Extending a lower bound as orbitals are added: 6 electrons in 6 orbitals of ZnF⁻ with its Zn–F bond stretched to 2.50 Å

ZnF⁻, with its Zn–F bond stretched from 1.80 to 2.50 Å. It lies along z. We keep 6 electrons in 6 localized RHF/def2-SVP orbitals, and freeze the other 34. Filled in the mean field: 1 = dyz(Zn), 2 = dxz(Zn), 3 = s(Zn). Empty: 4 = px(Zn), 5 = py(Zn), 6 = pz(Zn).

Let a_p and b_p remove an up and a down electron from orbital p, and E_pq = a_p†a_q + b_p†b_q. Then H = Σ h_pq E_pq + ½ Σ (pq|rs) (E_pq E_rs − δ_qr E_ps) is defined by these rounded integrals, with h_pq = h_qp and (pq|rs) = (qp|rs) = (rs|pq). Any others are set to zero. That can drop small repulsion integrals, apart from their mean field, which we add to h. With that and the rounding, this H is only a model of the active space. Energies are in millihartree.
h11 = −4535, h22 = −4535, h33 = −1930, h44 = −1802, h55 = −1802, h66 = −1646, h15 = −4, h24 = −4, h36 = 2
(11|11) = 1139, (11|22) = 1051, (11|33) = 388, (11|44) = 405, (11|55) = 419, (11|66) = 406, (22|22) = 1139, (22|33) = 388, (22|44) = 419, (22|55) = 405, (22|66) = 406, (33|33) = 302, (33|44) = 311, (33|55) = 311, (33|66) = 293, (44|44) = 361, (44|55) = 317, (44|66) = 310, (55|55) = 361, (55|66) = 310, (66|66) = 356
(12|12) = 44, (13|13) = 6, (14|14) = 2, (15|15) = 9, (16|16) = 8, (23|23) = 6, (24|24) = 9, (25|25) = 2, (26|26) = 8, (34|34) = 69, (35|35) = 69, (36|36) = 54, (45|45) = 22, (46|46) = 23, (56|56) = 23
(11|15) = 4, (11|24) = 3, (11|36) = 5, (22|15) = 3, (22|24) = 4, (22|36) = 5, (33|15) = −5, (33|24) = −5, (33|36) = −21, (44|36) = 4, (55|36) = 4, (66|15) = 6, (66|24) = 6, (66|36) = 19
(12|45) = 7, (13|35) = −4, (13|56) = 7, (14|25) = 2, (15|24) = 6, (15|36) = 13, (16|35) = 14, (16|56) = 5, (23|34) = −4, (23|46) = 7, (24|36) = 13, (26|34) = 14, (26|46) = 5, (34|46) = 11, (35|56) = 11

We have numbered the empty orbitals roughly in order of falling occupation, from a preliminary diagonalization of the whole active space. We begin with orbitals 1 to 4, dropping every term of H that has another, and then bring back the others one at a time. H, E₀, the operators and the sums over orbitals always refer to the orbitals kept so far.

E₀ is the lowest energy of this finite-basis H for 6 electrons with total spin 0. ⟨H⟩ is linear in the moments γ_pq = ⟨E_pq⟩ and Γ(pq|rs) = ⟨E_pq E_rs⟩ − δ_qr γ_ps, the spin-free one- and two-electron reduced density matrices (RDMs). As H is real, we can take the state to be real, with γ_pq = γ_qp and Γ(pq|rs) = Γ(rs|pq) = Γ(qp|sr). Minimizing ⟨H⟩ over all values of the moments that meet a chosen set of necessary conditions is a semidefinite program, and gives a lower bound (the variational 2-RDM method, or bootstrap).

Our operators are the excitations E_pq, the triplet excitations M_pq = √6 b_p†a_q, the singlet pairs S_pq = b_q a_p + b_p a_q, the triplet pairs T_pq = √6 a_q a_p, the hole pairs S† and T†, and c_p = √2 a_p and c†. The square roots only clear fractions. Averaging a state over all directions of its spin leaves γ and Γ unchanged, so we always do so, for trial states too. Then γ and Γ determine the averages of our operators' products. Normal ordering gives
⟨E_pq†E_rs⟩ = δ_pr γ_qs + Γ(qp|rs)
⟨M_pq†M_rs⟩ = 3δ_pr γ_qs − Γ(qp|rs) − 2Γ(qs|rp)
⟨S_pq†S_rs⟩ = Γ(pr|qs) + Γ(ps|qr)

The N-representability conditions that we impose are:
- Sum rules, two for the number of electrons and one for the total spin: Σ γ_pp = 6, Σ_r Γ(pq|rr) = 5γ_pq and Σ_r Γ(pr|rq) = −γ_pq.
- Box bounds: 0 ≤ γ_pp ≤ 2, 0 ≤ Γ(pp|qq) ≤ 4, and any other γ is within ±1 and Γ within ±2.
- ⟨A†A⟩ ≥ 0 for each single operator A above.
- The square O†O has ⟨O†O⟩ ≥ 0 for every real combination O of the operators in a chosen basis, so that their moment matrix ⟨A†B⟩ is positive semidefinite. It has a block for each type of operator, and the constant 1 counts as type E. Complete blocks give the P (S, T), Q (S†, T†) and G (E, M) conditions. With only two holes, as at the start, Q alone would already be exact.

This H is small enough to diagonalize, so we do that first. To make a trial state, we take the main kets of the exact lowest state, and optimize and round their amplitudes. This trial state, which we don't normalize, gives an upper bound. In its kets, pq creates the singlet pair a_p†b_q† + a_q†b_p†, and pp creates a_p†b_p†.
ψ = 100|11 22 33⟩ − 13|11 22 44⟩
Its energy is U ≈ −12233.183, and its correlation energy, counted from its first ket, is 9.2. The orbitals hold 2.00, 2.00, 1.97 and 0.03 electrons. By the gap we mean U minus the lower bound, and by a gain or loss a rise or fall of the lower bound. We also solve with complete blocks beforehand, and use that bound and E₀ to judge our progress and decide when to stop.

We start with these operators in the basis:
Complete blocks: S†, T†
The bound is then −12233.227.

At each step we look for single operators or small groups that would rule out the current minimizer, and shortlist them, mainly by cheap estimates that use ψ. We try each candidate by solving again, and keep the one that raises the bound most per operator. Those that we show or work through are picked afterwards: the winner, and a sample that favours large gains and violations. Choices are made before rounding, and ties or very near ties are broken arbitrarily. Gains, losses and computed bounds follow from the rounded gaps, so a very small gain or loss shows as zero. Moments, matrix entries, weights and other diagnostics are each rounded from unrounded values, so they can disagree in the last digits, or show as zero when small. Numbers are computed in floating point unless they are called proved. Proved bounds are rounded outwards, and the windows between them come from the printed numbers, as do percentages. By the minimizer we mean the optimal moments, taken near their analytic centre if they aren't unique.

We add nothing here, and accept this gap against the 0.044 that complete blocks would leave. We try removing each operator in turn, and drop S13†, T12†, T13†, T14† and T24†, which add little. The gap is then 0.044.

The sum-of-squares certificate for the conditions that we chose, rounded to rational numbers and verified in exact arithmetic, proves E₀ ≥ −12233.227.

With the trial state, we have proved −12233.227 ≤ E₀ ≤ −12233.182, a window of 0.045, or 0.49% of ψ's correlation energy. Our earlier diagonalization gave E₀ ≈ −12233.2267, so the lower bound is off by 0.0003 and the upper by 0.0447.

Now bring back orbital 5, py(Zn). That can lower E₀, so the last lower bound need not hold.

As before, we first diagonalize H, solve with complete blocks, and make a trial state:
ψ = 1000|11 22 33⟩ − 126|11 22 44⟩ − 126|11 22 55⟩ − 5|11 33 44⟩ − 5|22 33 55⟩ − 3|15 24 33⟩
Its energy is U ≈ −12241.496, and its correlation energy, counted from its first ket, is 17.5. The orbitals hold 2.00, 2.00, 1.94, 0.03 and 0.03 electrons.

With the basis that we have, the bound is −12652.

No operator in the basis acts on the new orbital yet. So for as long as box bounds account for over 30% of the gap, we try whole classes of operators that do, and keep the class that gains most per operator if it closes at least a fifth of the gap. The gap is 411.
The off-diagonal moments that lower the minimizer's energy most, relative to ψ, are Γ(35|35) = −2 (−0.24 in ψ; coefficient 69 in ⟨H⟩, counting every term with this moment), Γ(45|45) = −2 (0.03 in ψ; coefficient 22 in ⟨H⟩), Γ(12|54) = −2 (0.00 in ψ; coefficient 14 in ⟨H⟩) and Γ(12|45) = −2 (0.00 in ψ; coefficient 14 in ⟨H⟩).
add | gain
E15, E25, E35, E45 | 8
E15, E25, E35, E45, E51, E52, E53, E54, E55 | 191
E51, E52, E53, E54 | 10
M15, M25, M35, M45 | 3
M15, M25, M35, M45, M51, M52, M53, M54, M55 | 190
M51, M52, M53, M54 | 1
S15, S25, S35, S45, S55 | 3
S15†, S25†, S35†, S45†, S55† | 302
T15, T25, T35, T45 | 12
T15†, T25†, T35†, T45† | 4
We keep S15†, S25†, S35†, S45† and S55†.

The gap is 109.2.
Off the diagonal, the energy is lowered most by Γ(45|45) = −2.00 (0.03 in ψ; coefficient 22 in ⟨H⟩), Γ(12|54) = −2 (0.00 in ψ; coefficient 14 in ⟨H⟩), Γ(12|45) = −2 (0.00 in ψ; coefficient 14 in ⟨H⟩) and Γ(15|24) = −2 (−0.01 in ψ; coefficient 12 in ⟨H⟩).
add | gain
E15, E25, E35, E45 | 12.0
E15, E25, E35, E45, E51, E52, E53, E54, E55 | 50.6
E51, E52, E53, E54 | 11.8
M15, M25, M35, M45 | 11.9
M15, M25, M35, M45, M51, M52, M53, M54, M55 | 51.4
M51, M52, M53, M54 | 10.5
S15, S25, S35, S45, S55 | 14.5
T15, T25, T35, T45 | 12.0
T15†, T25†, T35†, T45† | 11.7
We keep M15, M25, M35, M45, M51, M52, M53, M54 and M55.

We try the classes once more, but the one that gains most per operator would close less than a fifth of the gap, so we leave it out.

The dual solution is a certificate: it writes ⟨H⟩ as the bound plus nonnegative terms, such as weighted squares. A term's slack is its value in ψ, so the slacks add up to the gap and show where the bound, or ψ, falls short. In a tight certificate, an operator's square can therefore have a large weight only if the operator nearly annihilates ψ. A certificate's split into squares isn't unique, so squares that we quote in different places can come from different splits. In tables, O combines the new operators, and perhaps some already in the basis, so that its square has a negative average at the minimizer.

Step 1. The gap is 57.8. We try 22 candidates, and show 10.
Off the diagonal, the energy is lowered most by Γ(12|54) = −2 (0.00 in ψ; coefficient 14 in ⟨H⟩), Γ(12|45) = −2.00 (0.00 in ψ; coefficient 14 in ⟨H⟩), Γ(15|24) = −2 (−0.01 in ψ; coefficient 12 in ⟨H⟩) and Γ(15|33) = 2 (0.00 in ψ; coefficient −10 in ⟨H⟩).
add | O | ⟨O†O⟩ | in ψ | gain
E12, E45 | E12 + E45 | −3.9 | 0.03 | 20.0
M12 | M12 + M54 | −4.0 | 0.09 | 35.1
M14 | M14 − M25 | −4.0 | <0.01 | 35.5
M21 | M21 − M25 | −4.0 | <0.01 | 35.8
M31 | M31 + M35 | −3.7 | 0.28 | 3.9
M33 | M15 − M33 | −3.8 | <0.01 | 3.8
T15, T24 | T15 + T24 | −7.8 | 0.18 | 19.5
T12†, T25† | T12† − T25† | −8.0 | <0.01 | 11.9
T12†, T25†, T45† | T12† − 0.8 T25† − 0.4 T45† | −8.6 | 0.92 | 27.8
T13†, T35† | T13† + T35† | −7.8 | 0.09 | 4.0
We keep M21, which moves an electron from dyz(Zn) to dxz(Zn) and flips its spin. Since M21 puts an electron into the nearly full dxz(Zn), it nearly annihilates ψ, and its square averages to only 0.0002 there. The new certificate has M21 in the square of M21 + 0.1 M54 − 0.08 M25 + …, with weight 49.

Step 2. The gap is 22.00. We try 22 candidates.
Terms with most slack, taking at most one from each block: 8.0(2 + Γ(15|24)) has 16; 2.0(2 + Γ(15|44)) has 4.0.
As a check, we then solve for each operator not yet in block M, with these gains: M11 → 0.00; M12 → 0.07; M13 → 3.96; M14 → 19.55; M22 → 0.03; M23 → 0.00; M24 → 15.09; M31 → 3.94; M32 → 0.00; M33 → 3.70; M34 → 0.00; M41 → 17.59; M42 → 14.81; M43 → 0.00; M44 → 3.70.
And for each not yet in block S†: S13† → 0.22.
The best of these is also the best of our candidates. We keep M14, which moves an electron from px(Zn) to dyz(Zn) and flips its spin. Since M14 puts an electron into the nearly full dyz(Zn), it nearly annihilates ψ, and its square averages to only 0.0001 there. The new certificate has M14 in the square of M14 − 0.04 M21 − 0.04 M25 − 0.03 M52 + …, with weight 160.

Steps 3 to 6, showing only what we keep:
step | gap | add | O | ⟨O†O⟩ | in ψ | gain
3 | 2.448 | S33, S44, S55 | S44 + S55 + 0.3 S33 | −0.28 | 0.009 | 1.132
4 | 1.316 | M24 | M24 − M55 | −0.35 | <0.001 | 0.509
5 | 0.807 | M44 | M15 − M44 | −0.43 | <0.001 | 0.231
6 | 0.576 | T12†, T45† | T12† − 0.04 T45† | −0.0072 | 0.0080 | 0.438

With 23 operators added, the gap is 0.138. We stop here, and accept this gap against the 0.020 that complete blocks would leave. We try removing each operator in turn, and drop S23†, S25†, S34† and S35†, which add little. The gap is then 0.140.

The sum-of-squares certificate for the conditions that we chose, rounded to rational numbers and verified in exact arithmetic, proves E₀ ≥ −12241.637.

With the trial state, we have proved −12241.637 ≤ E₀ ≤ −12241.496, a window of 0.141, or 0.81% of ψ's correlation energy. Our earlier diagonalization gave E₀ ≈ −12241.510, so the lower bound is off by 0.127 and the upper by 0.014.

Now bring back orbital 6, pz(Zn).

As before, we first diagonalize H, solve with complete blocks, and make a trial state:
ψ = 200|11 22 33⟩ − 25|11 22 44⟩ − 25|11 22 55⟩ − 13|11 22 66⟩ + 3|11 23 46⟩ + 3|13 22 56⟩ + 2|11 22 36⟩
Its energy is U ≈ −12245.901, and its correlation energy, counted from its first ket, is 22. The orbitals hold 2.00, 2.00, 1.93, 0.03, 0.03 and 0.01 electrons.

With the basis that we have, the bound is −13584.

The gap is 1338.
Terms with most slack: 72(2 − Γ(33|36)) has 143; 54(2 + Γ(36|36)) has 101.
Off the diagonal, the energy is lowered most by Γ(36|36) = −2 (−0.13 in ψ; coefficient 54 in ⟨H⟩), Γ(33|36) = 2 (0.02 in ψ; coefficient −42 in ⟨H⟩) and Γ(36|66) = −2 (0.00 in ψ; coefficient 38 in ⟨H⟩).
add | gain
E16, E26, E36, E46, E56 | 80
E16, E26, E36, E46, E56, E61, E62, E63, E64, E65, E66 | 414
E61, E62, E63, E64, E65 | 68
M16, M26, M36, M46, M56 | 469
M16, M26, M36, M46, M56, M61, M62, M63, M64, M65, M66 | 932
M61, M62, M63, M64, M65 | 392
S16, S26, S36, S46, S56, S66 | 582
S16†, S26†, S36†, S46†, S56†, S66† | 742
T16, T26, T36, T46, T56 | 0
T16†, T26†, T36†, T46†, T56† | 17
We keep S16†, S26†, S36†, S46†, S56† and S66†.

The gap is 596.
Terms with most slack: 28(2 + Γ(16|35)) has 55; 28(2 + Γ(26|34)) has 55.
Off the diagonal, the energy is lowered most by Γ(16|53) = −2 (0.00 in ψ; coefficient 28 in ⟨H⟩), Γ(26|43) = −2 (0.00 in ψ; coefficient 28 in ⟨H⟩) and Γ(16|35) = −2 (−0.03 in ψ; coefficient 28 in ⟨H⟩).
add | gain
E16, E26, E36, E46, E56 | 15
E16, E26, E36, E46, E56, E61, E62, E63, E64, E65, E66 | 48
E61, E62, E63, E64, E65 | 13
M16, M26, M36, M46, M56 | 295
M16, M26, M36, M46, M56, M61, M62, M63, M64, M65, M66 | 429
M61, M62, M63, M64, M65 | 252
S16, S26, S36, S46, S56, S66 | 52
T16, T26, T36, T46, T56 | 15
T16†, T26†, T36†, T46†, T56† | 21
We keep M16, M26, M36, M46 and M56.

The gap is 301.
Slack in each block or other part of the certificate, leaving out any that rounds to zero: box bounds 241, single operators 1, M 9, S† 50.
Terms with most slack: 28(2 + Γ(26|34)) has 55; 26(2 + Γ(24|36)) has 51; the square of S33† + 0.81 S36† + 0.57 S66† + 0.49 S44† + … with weight 20 has 43.
Off the diagonal, the energy is lowered most by Γ(26|43) = −2 (0.00 in ψ; coefficient 28 in ⟨H⟩), Γ(26|34) = −2 (−0.03 in ψ; coefficient 28 in ⟨H⟩), Γ(15|63) = −2 (0.00 in ψ; coefficient 26 in ⟨H⟩) and Γ(24|63) = −2 (0.00 in ψ; coefficient 26 in ⟨H⟩).
add | gain
E16, E26, E36, E46, E56 | 5
E16, E26, E36, E46, E56, E61, E62, E63, E64, E65, E66 | 38
E61, E62, E63, E64, E65 | 3
M61, M62, M63, M64, M65 | 119
M61, M62, M63, M64, M65, M66 | 134
S16, S26, S36, S46, S56, S66 | 55
T16, T26, T36, T46, T56 | 5
T16†, T26†, T36†, T46†, T56† | 50
We keep M61, M62, M63, M64 and M65.

The gap is 181.7.
Terms with most slack: 19(2 + Γ(15|63)) has 38; 19(2 + Γ(24|63)) has 38.
Off the diagonal, the energy is lowered most by Γ(26|43) = −2 (0.00 in ψ; coefficient 28 in ⟨H⟩), Γ(15|63) = −2 (0.00 in ψ; coefficient 26 in ⟨H⟩) and Γ(24|63) = −2 (0.00 in ψ; coefficient 26 in ⟨H⟩).
add | gain
E16, E26, E36, E46, E56 | 6.6
E16, E26, E36, E46, E56, E61, E62, E63, E64, E65, E66 | 14.7
E61, E62, E63, E64, E65 | 1.1
M66 | 14.8
S16, S26, S36, S46, S56, S66 | 24.3
T16, T26, T36, T46, T56 | 6.4
T16†, T26†, T36†, T46†, T56† | 81.2
We keep T16†, T26†, T36†, T46† and T56†.

We try the classes once more, but the one that gains most per operator would close less than a fifth of the gap, so we leave it out.

Steps 1 to 3, showing only what we keep:
step | gap | add | O | ⟨O†O⟩ | in ψ | gain
1 | 100.5 | S35† | S16† + S35† | −2.0 | 0.04 | 38.3
2 | 62.2 | M34 | M26 + M34 | −3.8 | 0.11 | 36.4
3 | 25.76 | M66 | M36 − M66 | −3.1 | 0.03 | 14.91

If a square averages to −v at the minimizer, forcing it up to zero should raise the bound by about kv²/2, where k is its stiffness. A new operator often gains more than that, since it allows other squares too. One extra solve gives the stiffness of every square: 1/k = gᵀ(∇²Φ)⁻¹g, where g is the gradient of that average with respect to the independent moments, and Φ = −μ Σ log det is the interior-point solver's barrier, summed over the blocks and scalar inequalities, at the central path's point with μ = gap/200. These estimates can be a poor guide, so we leave them out at steps where box bounds account for much of the gap, and out of a step's table, or its set of worked examples, if that has an estimate far above the gap.

Step 4. The gap is 10.85. We try 31 candidates, and show 9.
Slack by part: box bounds 0.1, single operators 0.6, M 6.1, S 0.1, S† 2.3, T† 1.7.
Terms with most slack: the square of M24 + 0.24 M15 + 0.11 M36 − 0.1 M63 + … with weight 92 has 2.7; the square of S33† + 0.26 S22† − 0.16 S36† + 0.16 S44† + … with weight 91 has 1.5; the square of T23† + 0.07 T46† + 0.05 T34† + … with weight 38 has 1.2.
Off the diagonal, the energy is lowered most by Γ(24|36) = −0.44 (−0.03 in ψ; coefficient 26 in ⟨H⟩), Γ(33|36) = 0.14 (0.02 in ψ; coefficient −42 in ⟨H⟩), Γ(34|34) = −0.30 (−0.24 in ψ; coefficient 69 in ⟨H⟩) and Γ(35|35) = −0.275 (−0.241 in ψ; coefficient 69 in ⟨H⟩).
add | lowest eigenvector of the enlarged matrix | eigenvalue −v | eigenvector's square in ψ | k | kv²/2 | gain
E24, E36, E42 | 0.9 E36 + 0.4 E24 + 0.2 E42 | −0.10 | 0.074 | 480 | 2.4 | 2.21
E24, E36, E63 | 0.8 E24 + 0.5 E36 + 0.2 E63 | −0.13 | 0.060 | 410 | 3.5 | 3.15
M23 | 0.7 M23 − 0.6 M46 − 0.3 M26 − 0.1 M34 + … | −0.081 | 0.016 | 0.064 | <0.01 | 1.04
M43 | 0.7 M26 + 0.7 M34 + 0.2 M46 − 0.2 M43 + … | −0.28 | 0.12 | 110 | 4.3 | 4.91
S66 | 0.7 S66 + 0.5 S44 + 0.4 S55 + 0.2 S33 | −0.12 | 0.005 | 180 | 1.3 | 1.32
S13† | 0.7 S13† + 0.7 S16† + 0.04 S56† + 0.03 S35† | −0.021 | 0.0010 | 0.028 | <0.01 | 0.26
S23† | S23† + 0.2 S26† + 0.2 S46† | −0.084 | 0.059 | 0.17 | <0.01 | 4.01
T13† | 0.7 T16† + 0.7 T13† + … | −0.093 | 0.0007 | 68 | 0.29 | 0.31
T14† | 0.7 T12† + 0.7 T14† + … | −0.048 | 0.0013 | 100 | 0.12 | 0.26
We keep M43, which moves an electron from s(Zn) to px(Zn) and flips its spin. To see why M34 and M43 go together, note that M34|11 22 44⟩ = −M43|11 22 33⟩. These kets have amplitudes −25 and 200 in ψ, so they cancel in M34 − 0.12 M43. Its square averages to 0.0015 in ψ, against 0.092 for M34 alone. The new certificate has M43 in the square of M34 + 0.79 M26 − 0.16 M43 − 0.1 M46 + …, with weight 25, and its cross terms with M43 supply 13 of the coefficient 26 of Γ(24|36) in ⟨H⟩.

Step 5. The gap is 5.94. We try 31 candidates, and show 11.
Terms with most slack: the square of M24 + 0.45 M15 + 0.41 M36 + 0.26 M66 + … with weight 57 has 1.2; the square of S33† + 0.3 S22† − 0.25 S36† − 0.19 S24† + … with weight 66 has 0.9; the square of T26† − 0.25 T34† − 0.24 T23† + … with weight 27 has 0.33.
(a) The minimizer has Γ(33|36) = 0.102 (0.02 in ψ; coefficient −42 in ⟨H⟩), γ33 = 1.912, γ36 = 0.086, γ66 = 0.016, Γ(33|33) = 1.912, Γ(33|66) = 0 and Γ(36|63) = 0. For O = M33 + 0.6 M36,
⟨O†O⟩ = [3γ33 − 3Γ(33|33)] + 0.36[3γ66 − 2Γ(33|66) − Γ(36|63)] + 1.2[3γ36 − 3Γ(33|36)] = 0.000 + 0.017 − 0.058 = −0.041, against 0.011 in ψ.
Adding M33 would give the enlarged matrix the lowest eigenvalue −0.042, whose eigenvector's square has stiffness 13, which suggests a gain of 0.01. It gains 0.77.
(b) The minimizer has Γ(56|56) = −0.018 (0.016 in ψ; coefficient 23 in ⟨H⟩), Γ(35|35) = −0.27, Γ(36|36) = −0.17, Γ(55|55) = 0.04 and Γ(66|66) = 0.01. For O = S66 + 0.9 S55 + 0.2 S33,
⟨O†O⟩ = 2Γ(66|66) + 1.62Γ(55|55) + 0.08Γ(33|33) + 3.6Γ(56|56) + 0.8Γ(36|36) + 0.72Γ(35|35) = 0.020 + 0.065 + 0.153 − 0.065 − 0.136 − 0.194 = −0.157, against 0.002 in ψ.
Adding S66 would give eigenvalue −0.11 and stiffness 410, so we expect 2.5. It gains 1.73.
(c) The minimizer has Γ(24|63) = −0.024 (0.002 in ψ; coefficient 26 in ⟨H⟩), γ44 = 0.040, Γ(24|36) = −0.04, Γ(24|42) = −0.033 and Γ(36|63) = 0. For O = E36 + 0.9 E24 + 0.1 E63,
⟨O†O⟩ = [γ66 + Γ(36|63)] + 0.81[γ44 + Γ(24|42)] + 0.01[γ33 + Γ(36|63)] + 1.8Γ(24|63) + 0.2Γ(36|36) + 0.18Γ(24|36) = 0.016 + 0.006 + 0.019 − 0.043 − 0.034 − 0.007 = −0.043, against 0.0022 in ψ.
Adding E24, E36 and E63 would give eigenvalue −0.024 and stiffness 1500, so we expect 0.43. They gain 0.33.
Gains from other candidates: E15, E24 and E36 → 0.20; M12 → 0.15; M23 → 0.71; M32 → 0.00; S36 → 0.70; T23, T26 and T34 → 0.16; T13† → 0.03; T14† → 0.15.
We keep S66, which takes a singlet pair from pz(Zn).

Step 6. The gap is 4.21. We try 29 candidates, and show 10.
Off the diagonal, the energy is lowered most by Γ(26|34) = −0.11 (−0.03 in ψ; coefficient 28 in ⟨H⟩), Γ(33|36) = 0.06 (0.02 in ψ; coefficient −42 in ⟨H⟩) and Γ(16|35) = −0.08 (−0.03 in ψ; coefficient 28 in ⟨H⟩).
add | eigenvector | −v | in ψ | k | kv²/2 | gain
E24, E36, E63 | 0.7 E36 + 0.7 E24 + 0.06 E63 | −0.030 | 0.0007 | 2500 | 1.1 | 0.50
M13 | 0.7 M13 − 0.5 M16 − 0.4 M56 − 0.2 M65 + … | −0.043 | 0.0015 | 0.0082 | <0.01 | 0.45
M22 | 0.7 M36 − 0.6 M22 − 0.3 M55 − 0.1 M44 + … | −0.012 | 0.0032 | 0.0074 | <0.01 | 0.02
M23 | 0.7 M23 − 0.6 M46 − 0.3 M26 − 0.2 M64 + … | −0.062 | 0.0028 | 0.023 | <0.01 | 0.74
M32 | 0.8 M46 + 0.4 M64 − 0.4 M34 − 0.2 M32 + … | −0.0064 | 0.0084 | 400 | 0.01 | 0.08
M42 | 0.9 M36 + 0.4 M24 − 0.08 M63 − 0.05 M42 + … | −0.014 | 0.011 | 5600 | 0.55 | 0.61
S26, S34 | 0.8 S34 + 0.6 S26 | −0.021 | 0.0024 | 4100 | 0.90 | 0.78
S36 | S36 + 0.3 S55 − 0.2 S66 + … | −0.0043 | 0.0021 | 19000 | 0.18 | 0.38
S34† | 0.9 S26† + 0.4 S34† + … | −0.010 | 0.0068 | 7200 | 0.36 | 0.40
T24† | T24† + 0.08 T36† | −0.0014 | 0.00078 | 13000 | 0.01 | 0.03
We keep M23, which moves an electron from s(Zn) to dxz(Zn) and flips its spin. The new certificate has M23 in the square of M23 − 0.51 M34 − 0.14 M46 + 0.07 M43 + …, with weight 44, and its cross terms with M23 supply 25 of the coefficient 26 of Γ(24|63) in ⟨H⟩.

Steps 7 to 13, showing only what we keep:
step | gap | add | O | ⟨O†O⟩ | in ψ | gain
7 | 3.47 | M13 | M13 − M16 | −0.11 | 0.001 | 0.75
8 | 2.715 | M42 | M36 − 0.07 M63 − 0.04 M42 − 0.03 M51 | −0.0093 | 0.0054 | 0.622
9 | 2.093 | M33 | M33 − 0.7 M24 + 0.6 M36 | −0.033 | 0.0081 | 0.457
10 | 1.636 | S23† | S23† + 0.05 S46† | −0.0023 | 0.00085 | 0.216
11 | 1.420 | S13† | S13† + 0.05 S56† | −0.0024 | 0.00085 | 0.348
12 | 1.072 | M32 | M23 + 0.6 M34 + 0.1 M32 − 0.07 M43 | −0.0016 | 0.0026 | 0.083
13 | 0.989 | S15, S24, S36 | S36 + 0.2 S15 + 0.2 S24 | −0.0017 | 0.00081 | 0.176

With 36 operators added, the gap is 0.813. We stop here, and accept this gap against the 0.275 that complete blocks would leave. We try removing each operator in turn, and drop 11 that add little. We keep these, with a gap of 0.821:
Block M: all but M11, M12, M22, M31, M41 and M52
Block S: S15, S24, S33, S36, S44, S55, S66
Block S†: all but S16†, S25†, S26†, S34† and S36†
Block T†: T12†, T45†

The sum-of-squares certificate for the conditions that we chose, rounded to rational numbers and verified in exact arithmetic, proves E₀ ≥ −12246.723. These are some of its main squares:
weight | operator | slack
204 | S23† + 0.03 S46† | 0.02
123 | M36 − 0.06 M55 − 0.06 M44 − 0.06 M63 + … | 0.07
80 | M34 − 0.12 M43 + 0.06 M26 + 0.03 M32 + … | 0.03
80 | M35 − 0.12 M53 + 0.06 M16 + … | 0.01
8.0 | S55 + 0.98 S44 + 0.8 S66 + 0.29 S33 + … | 0.001
Note that S23†|11 23 46⟩ = −2 S46†|11 22 33⟩. These kets have amplitudes 3 and 200 in ψ, so they cancel in S23† + 0.03 S46†. Its square averages to 0.000030 in ψ, against 0.0017 for S23† alone.

With the trial state, we have proved −12246.723 ≤ E₀ ≤ −12245.900, a window of 0.823, or 3.7% of ψ's correlation energy. Our earlier diagonalization gave E₀ ≈ −12246.115, so the lower bound is off by 0.608 and the upper by 0.215.

Here is a summary, with the gaps that complete blocks would leave, alone and with the T1 and T2 conditions (⟨O†O + OO†⟩ ≥ 0 for every cubic O):
orbitals | operators kept | gap | with P, Q and G | with T1 and T2 too
4 | 11 | 0.044 | 0.044 | 0.044
5 | 30 | 0.140 | 0.020 | 0.014
6 | 55 | 0.821 | 0.275 | 0.215